Handy–Bessis bounds for a superconducting island with Josephson energy −10 cos φ − 4 cos 2φ − 3 sin 3φ

A superconducting island has H = 4n² + V in units of its charging energy e²/2C, with V = −10 cos φ − 4 cos 2φ − 3 sin 3φ. The phase φ has period 2π, and n = −i d/dφ counts Cooper pairs, with no cut-off. V has a local minimum of −15.2 at φ ≈ 0.257; a local minimum of 3.59 at φ ≈ 2.69; a local maximum of 8.18 at φ ≈ 1.81; a local maximum of 9.73 at φ ≈ −2.55. Bound the lowest level, E₀.

Bounds, including derived ones, are rounded outwards (lower ones down, upper ones up). Widths come from the printed numbers.

The lowest state has no node, so cₜ = ∫ψ cos tφ dφ and sₜ = ∫ψ sin tφ dφ are the moments of a positive measure. For a test function h, (H − E)h = R with
  R = −4h″ + (−10 cos φ − 4 cos 2φ − 3 sin 3φ − E)h.
At E = E₀, ∫Rψ dφ = 0. Taking h = cos tφ and sin tφ gives
  −2cₜ₊₂ − 5cₜ₊₁ + [4t² − E]cₜ − 5cₜ₋₁ − 2cₜ₋₂ − 1.5sₜ₊₃ + 1.5sₜ₋₃ = 0
  1.5cₜ₊₃ − 1.5cₜ₋₃ − 2sₜ₊₂ − 5sₜ₊₁ + [4t² − E]sₜ − 5sₜ₋₁ − 2sₜ₋₂ = 0
With c₀ = 1, in terms of E, c₁, s₁, c₂, s₂ and c₃,
  s₃ = (−E − 10c₁ − 4c₂)/3
  c₄ = (−4E − 40c₁ − 36s₁ + 6Es₁ − 7c₂ + 30s₂)/9
  s₄ = (−10 + 4c₁ − 2Ec₁ − 10c₂ − 3s₂ − 4c₃)/3
  c₅ = (−40 − 10E − 75c₁ − 8Ec₁ + 30s₁ − 80c₂ − 108s₂ + 6Es₂ − 16c₃)/9
  s₅ = (−36 + 16E + 70c₁ + 117s₁ − 24Es₁ + 316c₂ − 18Ec₂ − 120s₂ − 90c₃)/27

Their Toeplitz matrix must be positive. Where that fails, some h has R > 0, which the integral above forbids at E₀. At E = −9.4,
  h = 70 + 30 cos φ + 20 sin φ + 30 cos 2φ + cos 3φ + 10 sin 3φ
  h″ = −30 cos φ − 20 sin φ − 120 cos 2φ − 9 cos 3φ − 90 sin 3φ
  R = 433 − 510 cos φ + 243 sin φ + 297 cos 2φ − 195 sin 2φ − 164.6 cos 3φ + 204 sin 3φ − 35 cos 4φ − 95 sin 4φ − 2 cos 5φ − 65 sin 5φ + 15 cos 6φ − 1.5 sin 6φ
R is positive, with minimum 12 at φ ≈ 0.153. As h > 0 too, the local energy E + R/h exceeds E, and E₀ > −9.4 (Barta).
At E = −5,
  h = −6 − 15 cos φ − 5 cos 2φ − sin 2φ − cos 3φ − sin 3φ
  h″ = 15 cos φ + 20 cos 2φ + 4 sin 2φ + 9 cos 3φ + 9 sin 3φ
  R = 56.5 − 16.5 cos φ + 14.5 sin φ − cos 2φ + 6.5 sin 2φ + 14 cos 3φ − 18 sin 3φ + 15 cos 4φ + 29.5 sin 4φ + 0.5 cos 5φ + 9.5 sin 5φ − 1.5 cos 6φ + 1.5 sin 6φ
R is positive, with minimum 5.1 at φ ≈ 0.940. Here h changes sign at φ ≈ −1.79 and 1.57. Kept only where h < 0, so that hR < 0, the test function is a trial state of energy below E, so E₀ < −5.
The table has the best bounds found as more moments are used, each with an exactly checked h. Diagonalization guides the search for E. The interval's width is relative to the first excitation energy, E₁ − E₀ ≈ 11.1.

moments up to | matrix size | E₀ | width | seconds
harmonic 4 | 5 | [−13.5, 3.7] | 1.5 | 0.03
harmonic 6 | 7 | [−9.0, −6.0] | 0.27 | 0.03
harmonic 8 | 9 | [−7.85, −7.61] | 0.022 | 0.05
harmonic 10 | 11 | [−7.739, −7.725] | 0.0013 | 0.07
harmonic 12 | 13 | [−7.73206, −7.73157] | 4.4×10⁻⁵ | 0.09
harmonic 14 | 15 | [−7.731825, −7.731811] | 1.3×10⁻⁶ | 0.1
harmonic 16 | 17 | [−7.7318186, −7.7318182] | 3.6×10⁻⁸ | 0.2

Perturbation theory about the free island multiplies its lowest state by 1 + h₁ + h₂ + …, with
  h₁ = (30 cos φ + 3 cos 2φ + sin 3φ)/12
  h₂ = (45000 cos φ + 3900 sin φ + 22500 cos 2φ + 7500 sin 2φ + 5000 cos 3φ + 225 cos 4φ + 1875 sin 4φ + 156 sin 5φ − 25 cos 6φ)/28800
Its partial sums, of the terms as rounded, compare with the best bounds on E₀ as follows.

order | energy term | sum | (sum − nearer bound)/(E₁ − E₀)
0 and 1 | 0 | 0 | 0.70
2 | −105/8 ≈ −13.13 | −13.13 | −0.49
3 | −75/8 ≈ −9.38 | −22.51 | −1.3
4 | ≈ 30.44 | 7.93 | 1.4
5 | ≈ 72.55 | 80.48 | 7.9
6 | ≈ −117.43 | −36.95 | −2.6

Let E* be the lowest level for V = −10 cos φ − 4 cos 2φ − 1.5 sin 3φ. With test functions h,
  R = −4h″ + (−10 cos φ − 4 cos 2φ − 1.5 sin 3φ − E)h
  −2cₜ₊₂ − 5cₜ₊₁ + [4t² − E]cₜ − 5cₜ₋₁ − 2cₜ₋₂ − 0.75sₜ₊₃ + 0.75sₜ₋₃ = 0
  0.75cₜ₊₃ − 0.75cₜ₋₃ − 2sₜ₊₂ − 5sₜ₊₁ + [4t² − E]sₜ − 5sₜ₋₁ − 2sₜ₋₂ = 0
  s₃ = (−2E − 20c₁ − 8c₂)/3
  c₄ = (−16E − 160c₁ − 72s₁ + 12Es₁ − 55c₂ + 60s₂)/9
  s₄ = (−20 + 8c₁ − 4Ec₁ − 20c₂ − 3s₂ − 8c₃)/3
At E = −8.7,
  h = 19 + 10 cos φ + 5 sin φ + 8 cos 2φ − sin 2φ + cos 3φ + 2 sin 3φ
  h″ = −10 cos φ − 5 sin φ − 32 cos 2φ + 4 sin 2φ − 9 cos 3φ − 18 sin 3φ
  R = 97.8 − 124.25 cos φ + 68.5 sin φ + 62.85 cos 2φ − 67.2 sin 2φ − 15.3 cos 3φ + 55.9 sin 3φ − 17.25 cos 4φ − 15.5 sin 4φ − 2.75 cos 5φ − 10 sin 5φ + 1.5 cos 6φ − 0.75 sin 6φ
R is positive, with minimum 2.3 at φ ≈ 0.0445. Also h > 0, so E* > −8.7.
At E = −6.3,
  h = −2.7 − 10 cos φ − 2 cos 2φ − cos 3φ − 0.5 sin 3φ
  h″ = 10 cos φ + 8 cos 2φ + 9 cos 3φ + 4.5 sin 3φ
  R = 37.365 − 44 cos φ + 2.5 sin φ + 21.2 cos 2φ + 10 sin 2φ − 12.3 cos 3φ − 17.1 sin 3φ + 9 cos 4φ + 10 sin 4φ + 2 cos 5φ + 2.5 sin 5φ − 0.375 cos 6φ + 0.75 sin 6φ
R is positive, with minimum 1.0 at φ ≈ −0.465. Here h changes sign at φ ≈ −1.75 and 1.60, so E* < −6.3.
Moments up to harmonic 16 put E* in [−7.6010027, −7.6010026], and E* − E₀ in [0.1308155, 0.1308160].